The order of the low levels of two electrons on three charges 3/4 (line with spacings R and 5R/4, R = 2 bohr)

Two electrons move in the continuum around fixed point charges: X(1), X(2) and X(3) lie on a line in that order, with spacings R and 5R/4, where R = 2. In atomic units Ĥ = h₁ + h₂ + 1/r₁₂, with h = −∇²/2 − (3/4)/r_X(1) − (3/4)/r_X(2) − (3/4)/r_X(3). Energies omit the Coulomb energy among the centres, (9/16)/2 + (9/16)/2.5 + (9/16)/4.5 ≈ 0.631. The point group is C∞v, of whose rotations about the z axis only multiples of 45° are used to sort the states. Levels are numbered 1¹Σ⁺, 2¹Σ⁺, … in each sector. How much of their order can be proved?

Bounds are rounded outwards (lower ones down, upper ones up). Gaps come from the printed numbers.

The states of h below −0.121 are counted by the eigenvalues above 1 of its Birman–Schwinger kernel. Expanding that in 1518 Sturmians, with a bound on the rest, shows that eigenvalue number 31 is at most 0.959, so there are only 30: 10×σ + 6×π + 3×δ + φ. Gaussian orbitals |i⟩ approximate those, and 5×σ + 3×π + δ more allow for correlation. Bounds on their residuals prove h ≥ Σ eᵢ|i⟩⟨i| − 0.121(1 − P), where P projects on all 43. These are the main ones used below, with their radius about the centre of charge, their mean inverse distance from each kind of centre (which shows where they sit) and their e:

orbital | √⟨r²⟩ | ⟨1/r_X(1)⟩ | ⟨1/r_X(2)⟩ | ⟨1/r_X(3)⟩ | e
1σ | 1.93 | 0.59 | 0.82 | 0.41 | −0.9535
2σ | 2.81 | 0.51 | 0.43 | 0.65 | −0.6945
3σ | 3.66 | 0.44 | 0.51 | 0.40 | −0.4456
1π | 3.50 | 0.31 | 0.37 | 0.29 | −0.4436
4σ | 4.8 | 0.29 | 0.26 | 0.27 | −0.3351

Without repulsion a configuration has its bare energy, the sum of its e. A state with an electron outside P is only known to lie above −0.9535 − 0.121 = −1.0745, a ceiling on every bound from these orbitals. Bazley's projection restores part of the repulsion: by Cauchy–Schwarz, 1/r₁₂ is at least the operator that is (Q r₁₂ Q)⁻¹ on a set Q of configurations and 0 elsewhere, so that replacement lowers every level. Here Q holds all 1849 products, and the true Ĥ in the same space gives upper bounds (34 s). Each gap is relative to the level's distance below the one-electron ion at −0.953.

level | leading configuration (uncertified) | its bare energy | lower | upper | gap
1¹Σ⁺ | (1σ)² 83% | −0.9535 − 0.9535 = −1.9070 | −1.470 | −1.459 | 2.2%
1³Σ⁺ | 1σ 2σ 96% | −0.9535 − 0.6945 = −1.6480 | −1.364 | −1.360 | 0.98%
2¹Σ⁺ | 1σ 2σ 78% | −0.9535 − 0.6945 = −1.6480 | −1.239 | −1.226 | 4.8%
2³Σ⁺ | 1σ 3σ 72% | −0.9535 − 0.4456 = −1.3991 | −1.137 | −1.133 | 2.2%
1³Π | 1σ 1π 85% | −0.9535 − 0.4436 = −1.3971 | −1.135 | −1.131 | 2.2%
1¹Π | 1σ 1π 68% | −0.9535 − 0.4436 = −1.3971 | −1.112 | −1.108 | 2.6%
3¹Σ⁺ | 1σ 3σ 35% | −0.9535 − 0.4456 = −1.3991 | −1.103 | −1.094 | 6.4%
4¹Σ⁺ | 1σ 4σ 43% | −0.9535 − 0.3351 = −1.2886 | −1.093 | −1.089 | 2.9%

The same calculation puts every other level at −1.075 or above, so exactly 4·1 + 1·2 + 2·3 + 1·6 = 18 states lie lower, counting each level's spin and spatial degeneracy. The proved order is 1¹Σ⁺ < 1³Σ⁺ < 2¹Σ⁺ < {2³Σ⁺, 1³Π} < 1¹Π < 3¹Σ⁺ < 4¹Σ⁺, with overlapping enclosures in braces.

Separate Temple–Lehmann bounds with correlated Gaussians narrow 1¹Σ⁺ to [−1.4612613, −1.4612475], 1³Σ⁺ to [−1.3610684, −1.3610554], 2¹Σ⁺ to [−1.22826, −1.22808] and 1³Π to [−1.132610, −1.132348]. That sharpens the order to 1¹Σ⁺ < 1³Σ⁺ < 2¹Σ⁺ < 2³Σ⁺ < 1³Π < 1¹Π < 3¹Σ⁺ < 4¹Σ⁺.

Where one configuration makes up at least half of both a triplet and a singlet of the same symmetry, the best of these enclosures test Hund's rule. The means are those of the pure configuration in each spin:

configuration | levels | ⟨r₁₂⟩ | ⟨1/r₁₂⟩ | singlet − triplet | lower level
1σ 2σ | 1³Σ⁺, 2¹Σ⁺ | 3.73, 2.62 | 0.308, 0.507 | [0.1327954, 0.1329884] | triplet
1σ 1π | 1³Π, 1¹Π | 3.91, 3.47 | 0.299, 0.374 | [0.020348, 0.024610] | triplet